The order of the low levels of BeLiH⁶⁺ (line with spacings R and 3R/2, R = 1 bohr)

Two electrons move in the continuum around fixed nuclei: Be, Li and H lie on a line in that order, with spacings R and 3R/2, where R = 1. In atomic units Ĥ = h₁ + h₂ + 1/r₁₂, with h = −∇²/2 − 4/r_Be − 3/r_Li − 1/r_H. Energies omit the nuclear repulsion, 12/1 + 3/1.5 + 4/2.5 = 15.6. The point group is C∞v, of whose rotations about the z axis only multiples of 45° are used to sort the states. Levels are numbered 1¹Σ⁺, 2¹Σ⁺, … in each sector. How much of their order can be proved?

Bounds are rounded outwards (lower ones down, upper ones up). Gaps come from the printed numbers.

The states of h below −2.47 are counted by the eigenvalues above 1 of its Birman–Schwinger kernel. Expanding that in 1518 Sturmians, with a bound on the rest, shows that eigenvalue number 15 is at most 0.956, so there are only 14: 6×σ + 3×π + δ. Gaussian orbitals |i⟩ approximate those, and 3×σ + 2×π more allow for correlation. Bounds on their residuals prove h ≥ Σ eᵢ|i⟩⟨i| − 2.47(1 − P), where P projects on all 21. These are the main ones used below, with their radius about the centre of charge, their mean inverse distance from each kind of centre (which shows where they sit) and their e:

orbital | √⟨r²⟩ | ⟨1/r_Be⟩ | ⟨1/r_Li⟩ | ⟨1/r_H⟩ | e
1σ | 0.746 | 3.74 | 1.22 | 0.42 | −11.586
2σ | 0.647 | 1.43 | 3.00 | 0.63 | −8.675
1π | 1.10 | 1.13 | 1.03 | 0.47 | −5.002
3σ | 1.52 | 0.82 | 0.93 | 0.84 | −4.318
4σ | 1.5 | 1.07 | 0.85 | 0.67 | −4.034

Without repulsion a configuration has its bare energy, the sum of its e. A state with an electron outside P is only known to lie above −11.586 − 2.47 = −14.056, a ceiling on every bound from these orbitals. Bazley's projection restores part of the repulsion: by Cauchy–Schwarz, 1/r₁₂ is at least the operator that is (Q r₁₂ Q)⁻¹ on a set Q of configurations and 0 elsewhere, so that replacement lowers every level. Here Q holds all 441 products, and the true Ĥ in the same space gives upper bounds (16 s). Each gap is relative to the level's distance below the one-electron ion at −11.582.

level | leading configuration (uncertified) | its bare energy | lower | upper | gap
1¹Σ⁺ | (1σ)² 94% | −11.586 − 11.586 = −23.172 | −21.246 | −21.072 | 1.8%
1³Σ⁺ | 1σ 2σ over 99% | −11.586 − 8.675 = −20.261 | −19.277 | −19.256 | 0.27%
2¹Σ⁺ | 1σ 2σ 93% | −11.586 − 8.675 = −20.261 | −18.848 | −18.699 | 2.1%
3¹Σ⁺ | (2σ)² 95% | −8.675 − 8.675 = −17.350 | −15.757 | −15.592 | 4.1%
1³Π | 1σ 1π 98% | −11.586 − 5.002 = −16.588 | −15.643 | −15.613 | 0.74%
1¹Π | 1σ 1π 96% | −11.586 − 5.002 = −16.588 | −15.545 | −15.483 | 1.6%
2³Σ⁺ | 1σ 3σ 90% | −11.586 − 4.318 = −15.904 | −15.243 | −15.224 | 0.52%
4¹Σ⁺ | 1σ 3σ 86% | −11.586 − 4.318 = −15.904 | −15.201 | −15.165 | 1.0%
3³Σ⁺ | 1σ 4σ 93% | −11.586 − 4.034 = −15.620 | −14.865 | −14.826 | 1.2%
5¹Σ⁺ | 1σ 4σ 89% | −11.586 − 4.034 = −15.620 | −14.778 | −14.672 | 3.4%

The same calculation puts every other level at −14.386 or above, so exactly 5·1 + 1·2 + 3·3 + 1·6 = 22 states lie lower, counting each level's spin and spatial degeneracy. The proved order is 1¹Σ⁺ < 1³Σ⁺ < 2¹Σ⁺ < {3¹Σ⁺, 1³Π} < 1¹Π < 2³Σ⁺ < 4¹Σ⁺ < 3³Σ⁺ < 5¹Σ⁺, with overlapping enclosures in braces.

Separate Temple–Lehmann bounds with correlated Gaussians narrow 1¹Σ⁺ to [−21.0827733, −21.0827202], 1³Σ⁺ to [−19.2573216, −19.2572845] and 1³Π to [−15.618659, −15.617828].

Where one configuration makes up at least half of both a triplet and a singlet of the same symmetry, the best of these enclosures test Hund's rule. The means are those of the pure configuration in each spin:

configuration | levels | ⟨r₁₂⟩ | ⟨1/r₁₂⟩ | singlet − triplet | lower level
1σ 2σ | 1³Σ⁺, 2¹Σ⁺ | 1.10, 0.907 | 1.01, 1.55 | [0.4092845, 0.5583216] | triplet
1σ 1π | 1³Π, 1¹Π | 1.17, 1.08 | 1.01, 1.20 | [0.072828, 0.135659] | triplet
1σ 3σ | 2³Σ⁺, 4¹Σ⁺ | 1.66, 1.63 | 0.748, 0.866 | [0.023, 0.078] | triplet
1σ 4σ | 3³Σ⁺, 5¹Σ⁺ | 1.50, 1.49 | 0.804, 0.969 | [0.048, 0.193] | triplet